A pseudospin-7/2 Bose gas with collision energies 4, 4, 0, 3: bounds for all particle numbers

N bosons share the 8 states of a pseudospin f = 7/2, such as the lowest Landau level of a sphere with 7 vortices. With n_F the number of pairs of total spin F = 1, 3, 5, 7,
H = 4 n₁ + 4 n₃ + 3 n₇.
Bound the ground-state energy E_N for every N, and the energy per pair e = lim 2E_N/N².

Bounds are rounded outwards (lower ones down, upper ones up). Gaps and percentages come from the printed numbers.

The energy per pair is linear in the fractions x_F of pairs with each F, and any condensate bounds it from above. In one Zeeman state the x_F are squared Clebsch–Gordan coefficients, and the energies are about 3 for |7/2⟩, 1.615 for |5/2⟩, 2.534 for |3/2⟩ and 2.713 for |1/2⟩. The lowest has x = (0, 0, 6/13, 7/13). Among all superpositions of two Zeeman states, the following have the two lowest interior minima. The state √p |5/2⟩ + √(1 − p) |−3/2⟩ has (21/13) p² + (1087/429) (1 − p)² + (9356/3003) p(1 − p), which is at most 1.613 at p = 0.944. The state √p |7/2⟩ + √(1 − p) |1/2⟩ has 3 p² + (8147/3003) (1 − p)² + (15/13) p(1 − p), which is at most 1.713 at p = 0.469. Varying all 8 amplitudes gives e ≤ 1.613, with x ≈ (0.030, 0.004, 0.474, 0.492).

For k = 1, …, 7, the rank-k multipole's square, N + 2 Σ R_k(F) n_F with the 6j symbol R_k(F) = 8{7/2 7/2 F; 7/2 7/2 k}, isn't negative. So G_k = Σ R_k(F) x_F ≥ −1/(N − 1), which tends to 0. Minimizing over the x_F under such conditions bounds e from below. Start from e ≥ 0 at x₅ = 1, and each time impose the violated one that gains most.
1. G₂ = (85 x₁ + 5 x₃ − 55 x₅ + 49 x₇)/105 is −11/21 there. Imposing G₂ ≥ 0 gives e ≥ 1.571, at x₁ = 11/28 and x₅ = 17/28. In its place, G₁ (which was −0.048) would give 0.173 and G₃ (which was −0.013) would give 0.125.
2. G₃ = (−143 x₁ + 93 x₃ − 3 x₅ + 49 x₇)/231 is −0.251 there. Imposing G₃ ≥ 0 gives e ≥ 1.582, at x₁ = 7/60, x₅ = 133/260 and x₇ = 29/78. In its place, G₁ (which was −0.40) would give 1.579 and G₆ (which was −0.056) would give 1.578.
All 7 now hold. As Σ x_F = 1,
4 x₁ + 4 x₃ + 3 x₇ = 617/390 + (157/52) G₂ + (11/260) G₃ + (79/35) x₃,
so for every N, (617/390) N(N − 1) − (199/65) N ≤ 2E_N ≤ 1.613 N(N − 1).

Unrounded, the best condensate has G₁ ≈ 0.33, G₂ ≈ 0.0058, G₃ ≈ 0.081, G₄ ≈ 0.26, G₅ ≈ 0.18, G₆ ≈ 0.052, G₇ ≈ 0.032. With its energy rounded up to 1.613, the excess of 0.031 over 1.582 comes from the certificate's terms (multiplier times value in the unrounded state), led by (157/52)·0.00575 for G₂ (56%), (79/35)·0.00413 for x₃ (30%) and (11/260)·0.0812 for G₃ (11%). The other 3% is rounding.

Any q of the bosons have at least the q-particle ground energy, so that energy per pair also bounds e. It can be taken for the plain H, or after subtracting the best multiples of the G_k.
q | levels | e ≥, plain | e ≥, with G_k | gap | time
2 | 4 | 0.000 | 1.582 | 4.1% | <1 ms
3 | 10 | 0.807 | 1.582 | 4.1% | 50 ms
4 | 24 | 1.076 | 1.582 | 4.1% | 80 ms
6 | 94 | 1.292 | 1.584 | 3.9% | 0.2 s
8 | 289 | 1.384 | 1.586 | 3.6% | 0.3 s
Gaps are shares of 85/36 − 1.613, the gain over the mean pair energy. So 1.586 ≤ e ≤ 1.613, with the lower bound from the row q = 8, whose own certificate isn't printed. With the energy capped at that upper bound, the linear program proves that the optimal condensate has x₁ ≤ 0.121 and a spin per boson, √(15.75 G₁), of 1.44 to 2.50.

At finite N, the bounds on E_N are:
N | ≥ (same certificate) | ≥ (linear program at this N) | ≤ (diagonalization) | ≤ (condensate)
6 | 14.5 | 14.5 | 19.4 | 24.2
8 | 32.0 | 32.0 | 38.8 | 45.2
9 | 43.1 | 43.2 | 50.9 | 58.1
12 | 86.0 | 86.0 | 97.0 | 106.5
16 | 165.3 | 165.3 | 180.7 | 193.6